Building a superpotential for the isochrone potential, one function at a time

In the continuum in three dimensions, H = −½∇² + V(r) (ħ = 1, unit mass), with V(r) = −4/(1 + √(1 + r²)). Bound the lowest level E with ℓ = 0 and with ℓ = 1 by factorizing H. Errors are relative to the binding energy.

Bounds are rounded outwards (lower ones down, upper ones up). Errors come from the printed numbers, unless stated otherwise; those marked "under" are worst cases, rounded up.

For ℓ = 0 and any φ(r), let A = d/dr − 1/r + φ. On reduced radial functions H = ½A†A + L, where L = V + ½(φ′ + 2φ/r − φ²), so E ≥ inf L (Barta), as A†A ≥ 0. If the solution of Au = 0 has a finite norm and energy, it gives the upper bound ⟨L⟩. Maximizing inf L is a convex problem. Of 27 candidate terms, each step adds the one that does best and can be rounded and proved in interval arithmetic, with near ties going to the shorter formula. A few of the others, picked by rank, are compared with it, using unrounded and uncertified optima. The tables give each step's bounds, L at a few radii, and the time to round and prove the lower bound. Errors are measured from the middle of the node count's interval.

1. Alone, r/√(4 + r²) leaves an error of 2.3%. Using r e^(−0.2r) instead would make it 1.9 times as large, and using r/(4 + r²) instead would make it 3.5 times as large. With φ = 1.22r/√(4 + r²), L = 1.83/√(4 + r²) − 4/(1 + √(1 + r²)) − 0.7442r²/(4 + r²) − 0.61r²/(4 + r²)^(3/2) ≥ −1.086, tightest at r ≈ 0 and 3.0. Here u = r exp(−1.22√(4 + r²)).
2. Adding r e^(−r²) removes 90% of the error. That gain would be 93% as large with r e^(−2r), 85% with e^(−r) and 74% with 1/r. With φ = 1.167r/√(4 + r²) + 0.041r e^(−r²), L = 1.7505/√(4 + r²) − 4/(1 + √(1 + r²)) − 0.6809445r²/(4 + r²) − 0.5835r²/(4 + r²)^(3/2) + 0.0615e^(−r²) − 0.041r²e^(−r²) − 0.047847r²e^(−r²)/√(4 + r²) − 0.0008405r²e^(−2r²) ≥ −1.064, tightest at r ≈ 2.2. Here u = r exp(0.0205e^(−r²) − 1.167√(4 + r²)).
3. Adding r/√(25 + r²) removes 37% of the error. That gain would be 82% as large with r/(4 + r²), 24% with 1/(0.5 + r) and 21% with 1/r. With φ = 1.12r/√(4 + r²) + 0.045r e^(−r²) + 0.098r/√(25 + r²), φ′ = 4.48/(4 + r²)^(3/2) + 0.045(1 − 2r²)e^(−r²) + 2.45/(25 + r²)^(3/2) and L ≥ −1.0631, tightest at r ≈ 0, 1.1 and 2.6.
4. Adding r/√(1 + r²) removes 63% of the error. That gain would be 85% as large with r e^(−0.25r²). With φ = 0.63r/√(4 + r²) − 0.012r e^(−r²) + 0.465r/√(25 + r²) + 0.2404r/√(1 + r²), φ′ = 2.52/(4 + r²)^(3/2) + 0.012(2r² − 1)e^(−r²) + 11.625/(25 + r²)^(3/2) + 0.2404/(1 + r²)^(3/2) and L ≥ −1.06211, tightest at r ≈ 0.97, 2.3 and 3.7.
5. Adding r/(4 + r²) removes 96% of the error. That gain would be 61% as large with r/√(0.25 + r²). With φ = 0.471r/√(4 + r²) + 0.008r e^(−r²) + 0.73746r/√(25 + r²) + 0.09924r/√(1 + r²) + 0.5435r/(4 + r²), φ′ = 1.884/(4 + r²)^(3/2) + 0.008(1 − 2r²)e^(−r²) + 18.4365/(25 + r²)^(3/2) + 0.09924/(1 + r²)^(3/2) − 0.5435(2 + r)(r − 2)/(4 + r²)² and L ≥ −1.061563, tightest at r ≈ 0.67, 1.5, 2.4 and 4.1.

A validated node count gives −1.06154029 < E < −1.06154027.
step | lower | error | upper | error | L(0.3) | L(0.94) | L(1.7) | L(2.7) | L(5) | time
1 | −1.086 | 2.3% | −1.06128 | 0.025% | −1.075 | −1.043 | −1.058 | −1.084 | −1.055 | 20 ms
2 | −1.064 | 0.23% | −1.061453 | 0.0082% | −1.0619 | −1.0625 | −1.0638 | −1.0622 | −1.0112 | 50 ms
3 | −1.0631 | 0.15% | −1.061517 | 0.0022% | −1.0620 | −1.0627 | −1.0615 | −1.0631 | −1.0313 | 90 ms
4 | −1.06211 | 0.054% | −1.06153949 | 0.000074% | −1.0511 | −1.06209 | −1.06176 | −1.06205 | −1.06118 | 0.1 s
5 | −1.061563 | 0.0021% | −1.061540266 | under 3×10⁻⁶% | −1.061232 | −1.061533 | −1.061555 | −1.061552 | −1.061205 | 0.1 s

Refitting without one term multiplies the final unrounded error by 120 (r/√(4 + r²)), 8.6 (r e^(−r²)), 68 (r/√(25 + r²)), 33 (r/√(1 + r²)) and 26 (r/(4 + r²)). At step 4 the dual optimum (uncertified), the lowest-energy distribution that these terms can't rule out, puts probabilities 0.44, 0.50 and 0.06 at r ≈ 0.96, 2.3 and 3.8. Its ⟨r⟩ ≈ 1.80 and ⟨V⟩ ≈ −1.36 compare with the true 1.81 and −1.35.

For ℓ = 1, L = V + ½(φ′ + 4φ/r − φ²).

1. Alone, r/√(4 + r²) leaves an error of 2.7%. Using r e^(−0.2r) instead would make it 2.2 times as large, and using a constant instead would make it 3.4 times as large. With φ = 1.025r/√(4 + r²), L = 2.5625/√(4 + r²) − 4/(1 + √(1 + r²)) − 0.5253125r²/(4 + r²) − 0.5125r²/(4 + r²)^(3/2) ≥ −0.72, tightest at r ≈ 0 and 4.0. Here u = r² exp(−1.025√(4 + r²)).
2. Adding r e^(−r²) removes 69% of the error. That gain would be 92% as large with e^(−r). With φ = 0.96r/√(4 + r²) + 0.04r e^(−r²), L = 2.4/√(4 + r²) − 4/(1 + √(1 + r²)) − 0.4608r²/(4 + r²) − 0.48r²/(4 + r²)^(3/2) + 0.1e^(−r²) − 0.04r²e^(−r²) − 0.0384r²e^(−r²)/√(4 + r²) − 0.0008r²e^(−2r²) ≥ −0.7069, tightest at r ≈ 2.8. Here u = r² exp(0.02e^(−r²) − 0.96√(4 + r²)).
3. Adding r/√(100 + r²) removes 62% of the error. That gain would be 90% as large with r/(100 + r²). With φ = 0.91r/√(4 + r²) + 0.06r e^(−r²) + 0.202r/√(100 + r²), φ′ = 3.64/(4 + r²)^(3/2) + 0.06(1 − 2r²)e^(−r²) + 20.2/(100 + r²)^(3/2) and L ≥ −0.7033, tightest at r ≈ 1.4 and 3.6.

A validated node count gives −0.70111103 < E < −0.70111102.
step | lower | error | upper | error | L(0.8) | L(1.8) | L(2.9) | L(4.2) | L(7) | time
1 | −0.72 | 2.7% | −0.70050 | 0.087% | −0.670 | −0.676 | −0.711 | −0.719 | −0.694 | 20 ms
2 | −0.7069 | 0.83% | −0.70076 | 0.050% | −0.7010 | −0.7046 | −0.7068 | −0.6961 | −0.6529 | 30 ms
3 | −0.7033 | 0.31% | −0.7011061 | 0.00070% | −0.6897 | −0.7005 | −0.7018 | −0.7026 | −0.6931 | 60 ms

At step 3 the dual optimum (uncertified), the lowest-energy distribution that these terms can't rule out, puts probabilities 0.26 and 0.74 at r ≈ 1.3 and 3.6. Its ⟨r⟩ ≈ 3.00 and ⟨V⟩ ≈ −1.02 compare with the true 3.02 and −1.01.

These factorizations alone put the excitation energy between 0.3582 and 0.3605.